5 repelling beads joined by 5 springs into a ring of 5

Classical beads a to e move in a plane. Each of the springs ab, ae, bc, cd, de has the energy r²/2, and each of the 10 pairs of beads adds 1/r, r being their distance. Springs can cross. Enclose the lowest energy E₀.

Bounds are rounded outwards (lower ones down, upper ones up), the best c down, and energies in other dimensions up. Gaps come from the printed bounds.

For any w > 0, 1/r ≥ m(w) − wr²/2 with m = (3/2)w^(1/3), and equality at w = 1/r³. Giving each pair a weight w leaves Σ m(w) plus a quadratic form in the positions, with the matrix Ω = L − L(w), where L is the springs' graph Laplacian and L(w) that of the weights. So Ω ⪰ 0 proves E₀ ≥ Σ m(w).

Equal weights. The degrees are 2, 2, 2, 2, 2, and det(λ − L) = λ(λ² − 5λ + 5)². Its lowest nonzero root, 1.38197, must cover the eigenvalue 5w of L(w), so w = 0.2763 (rounded down) and E₀ ≥ 9.76.

Paths. There are 5, 5 pairs at graph distances D = 1, 2. Try w = c/D³. By Cauchy–Schwarz a pair's r² is at most D times the sum of r² along a shortest path, so it loads each spring there by c/D², shared equally among such paths. The loads, divided by c, are
ab ae bc cd de: 1 + 2/4 = 1.5
Loads up to 1 keep Ω ⪰ 0, so c ≈ 0.6667. The unrounded c gives m ≈ 1.3104, 0.6552 and E₀ ≥ 9.82. Testing Ω directly allows c = 0.7534, for 10.23.

Free weights. E is convex in the Gram matrix of the beads, so its minimum in 4 dimensions is easy to find, and its unrounded distances give the best w, here rounded down.
pairs | D | r | w | m
ab ae bc cd de | 1 | 1.174 | 0.618 | 1.2777
ac ad bd be ce | 2 | 1.900 | 0.145 | 0.7880
Ω has the diagonal 0.474, 0.474, 0.474, 0.474, 0.474, and exact elimination finds only the positive pivots 0.474, 0.166, 0.007, 0.006. So E₀ ≥ 10.3285. Weights of 14 digits (<0.01 s) give 10.336805, and with the best of 150 descents in 2D,
10.336805 ≤ E₀ ≤ 10.336806.

Relative to the upper bound, the gap is 5.6% with equal weights, 5.0% with paths, 1.0% with the best c and under 0.0001% with free weights. The relaxed optimum spans 2 dimensions (numerically), with Σx² = 2.49, 2.49 along its principal axes. In 1D the best found is 12.482.